Order of two Bloch levels at Y in a rectangular lattice with plane group p2mg

A particle in the infinite continuum has H = −∇² + V, with

V = 1.5 C₁ − 0.8 C₂
C₁ = sin x sin y
C₂ = cos 2x cos y

The coordinates are the phases bᵢ·r of the cell's reciprocal basis, so ∇² = ∂x² + 1.5∂y², with energies in units of ħ²b₁²/2m. Reciprocal vectors G = (h, j) have integer entries, and |G|² = h² + 1.5j².

At Bloch vector k = (0, 1/2), sector A is even under (x, y) → (−x + π, y) and (−x, −y). Sector B is even under (−x + π, y), and odd under (x + π, −y). Bound their lowest levels, E_A and E_B, and Δ = E_B − E_A.

Bounds are rounded outwards (lower ones down, upper ones up). Percentages and bounds on Δ come from the printed numbers.

Term by term V ≥ −(1.5×1 + 0.8×1) = −2.3, and subdividing the cell proves V ≥ v = −1.71.

Sector A has symmetrized waves of kinetic energy 0.375, 1.375, 3.375, …, of which eight are needed.

function | kinetic energy t | mean square
f₁ = cos(y/2) | 0.375 | 1/2
f₂ = sin x sin(y/2) | 1.375 | 1/4
f₃ = cos(3y/2) | 3.375 | 1/2
f₄ = cos 2x cos(y/2) | 4.375 | 1/4
f₅ = sin x sin(3y/2) | 4.375 | 1/4
f₆ = cos 2x cos(3y/2) | 7.375 | 1/4
f₇ = sin 3x sin(y/2) | 9.375 | 1/4
f₈ = sin 3x sin(3y/2) | 12.375 | 1/4

C₁f₁ = (1/2) f₂ + (1/2) f₅
C₂f₁ = (1/2) f₄ + (1/2) f₆
Vf₁ = 0.75 f₂ − 0.4 f₄ + 0.75 f₅ − 0.4 f₆
C₁f₂ = (1/4) f₁ − (1/4) f₃ − (1/4) f₄ + (1/4) f₆
C₂f₂ = (1/4) f₂ − (1/4) f₅ − (1/4) f₇ + (1/4) f₈
Vf₂ = 0.375 f₁ − 0.2 f₂ − 0.375 f₃ − 0.375 f₄ + 0.2 f₅ + 0.375 f₆ + 0.2 f₇ − 0.2 f₈

So f₁ has energy θ = 0.375, and squared couplings (after normalization) w₂ = 0.75²/2 = 0.28125, w₄ = 0.4²/2 = 0.08, w₅ = 0.75²/2 = 0.28125 and w₆ = 0.4²/2 = 0.08. Orthogonal to f₁ and f₂, H ≥ t + v ≥ 3.375 − 1.71 = 1.665. So E = −0.02 is a lower bound if the Schur complement of H − E on f₁ and f₂ is nonnegative. Each other function lowers that by at most the product of its couplings over t + v − E, which leaves 1/2 × [[a, b], [b, c]], with
a = 0.395 − 0.36125/2.685 − 0.08/5.685 ≥ 0.246
c = 0.5975 − 0.140625/1.685 − 0.0903125/2.685 − 0.0703125/5.685 − 0.02/7.685 − 0.02/10.685 ≥ 0.463
|b| = |0.375 − 0.15/2.685 + 0.075/5.685| ≤ 0.333
As a > 0 and ac ≥ b², E_A ≥ −0.02. From above, f₁ + u f₂ has energy (0.375 + 0.75 u + 0.5875 u²)/(1 + 0.5 u²), and u = −0.7 gives E_A ≤ 0.12.

Sector B starts at t = 0.375, 1.375, 3.375, …, of which eight are needed.

function | t | mean square
g₁ = sin(y/2) | 0.375 | 1/2
g₂ = sin x cos(y/2) | 1.375 | 1/4
g₃ = sin(3y/2) | 3.375 | 1/2
g₄ = cos 2x sin(y/2) | 4.375 | 1/4
g₅ = sin x cos(3y/2) | 4.375 | 1/4
g₆ = cos 2x sin(3y/2) | 7.375 | 1/4
g₇ = sin 3x cos(y/2) | 9.375 | 1/4
g₈ = sin 3x cos(3y/2) | 12.375 | 1/4

C₁g₁ = (1/2) g₂ − (1/2) g₅
C₂g₁ = −(1/2) g₄ + (1/2) g₆
Vg₁ = 0.75 g₂ + 0.4 g₄ − 0.75 g₅ − 0.4 g₆
C₁g₂ = (1/4) g₁ + (1/4) g₃ − (1/4) g₄ − (1/4) g₆
C₂g₂ = −(1/4) g₂ − (1/4) g₅ + (1/4) g₇ + (1/4) g₈
Vg₂ = 0.375 g₁ + 0.2 g₂ + 0.375 g₃ − 0.375 g₄ + 0.2 g₅ − 0.375 g₆ − 0.2 g₇ − 0.2 g₈

Here θ = 0.375, and w₂ = 0.75²/2 = 0.28125, w₄ = 0.4²/2 = 0.08, w₅ = 0.75²/2 = 0.28125 and w₆ = 0.4²/2 = 0.08. Keeping g₁ and g₂, with E = −0.04 below 3.375 − 1.71:
a = 0.415 − 0.36125/2.705 − 0.08/5.705 ≥ 0.267
c = 0.8075 − 0.140625/1.705 − 0.0903125/2.705 − 0.0703125/5.705 − 0.02/7.705 − 0.02/10.705 ≥ 0.674
|b| = |0.375 + 0.15/2.705 − 0.075/5.705| ≤ 0.418
As a > 0 and ac ≥ b², E_B ≥ −0.04. From above, g₁ + u g₂ has energy (0.375 + 0.75 u + 0.7875 u²)/(1 + 0.5 u²), and u = −0.54 gives E_B ≤ 0.18.

So far −0.16 ≤ Δ ≤ 0.2, which leaves the order open. Now let P project on a sector's n functions of least kinetic energy, listed above or not. Ritz's upper bound ignores the rest. Schur's lower bound keeps the couplings to them, but lowers V to −1.71 among them. Aronszajn's lowers W = V + 1.71 ≥ 0 to WP(PWP)⁻¹PW, and also bounds the second level, which Temple's inequality needs.

sector | n | Ritz (upper) | Schur | Aronszajn | Temple | (upper − best lower)/splitting | time
A | 1 | 0.38 | −0.65 | −0.51 | −4.33 | 1.2×10⁴% | 4 ms
A | 3 | 0.093 | 0.003 | 0.009 | −0.252 | 1098% | 3 ms
A | 8 | 0.0345 | 0.0328 | 0.0328 | 0.0202 | 22% | 4 ms
A | 19 | 0.03306544 | 0.03306517 | 0.03306517 | 0.03305893 | 0.0035% | 4 ms
A | 42 | 0.03306519 | 0.03306518 | 0.03306518 | 0.03306518 | 0.00013% | 6 ms
B | 1 | 0.38 | −0.65 | −0.51 | −4.33 | 1.2×10⁴% | 4 ms
B | 3 | 0.17 | −0.02 | 0.00 | −0.20 | 2221% | 4 ms
B | 8 | 0.0423 | 0.0405 | 0.0405 | 0.0298 | 24% | 4 ms
B | 19 | 0.04071905 | 0.04071863 | 0.04071864 | 0.04071094 | 0.0054% | 4 ms
B | 42 | 0.04071866 | 0.04071865 | 0.04071865 | 0.04071865 | 0.00013% | 7 ms

Hence 0.00765346 ≤ Δ ≤ 0.00765348, and A is lower. Among all the levels at this k (uncertified), E_A is band 1 and E_B is band 2.

First-order perturbation theory gives Δ = 0, missing the splitting. Second order gives 0.375 − 0.28125/1 − 0.36125/4 − 0.08/7 ≈ −0.00799 for A, which is provably too low, by about 536% of |Δ|. For B it gives 0.375 − 0.28125/1 − 0.36125/4 − 0.08/7 ≈ −0.00799, which is provably too low, by about 636% of |Δ|.

Against E_A ≈ 0.033065, at n = 8 the Ritz value, 0.034412, is 0.001347 too high and the Schur bound, 0.032800, is 0.000265 too low. The omitted part of the state has mean kinetic energy 12 and mean potential 0.2 (uncertified), where the bound assumes −1.71. Giving every omitted function the least of their kinetic energies, 10.375, makes the Schur bound 0.032500, which multiplies its error by 2.1. Using the floor −2.3 instead makes the Schur bound 0.032697, which multiplies its error by 1.4.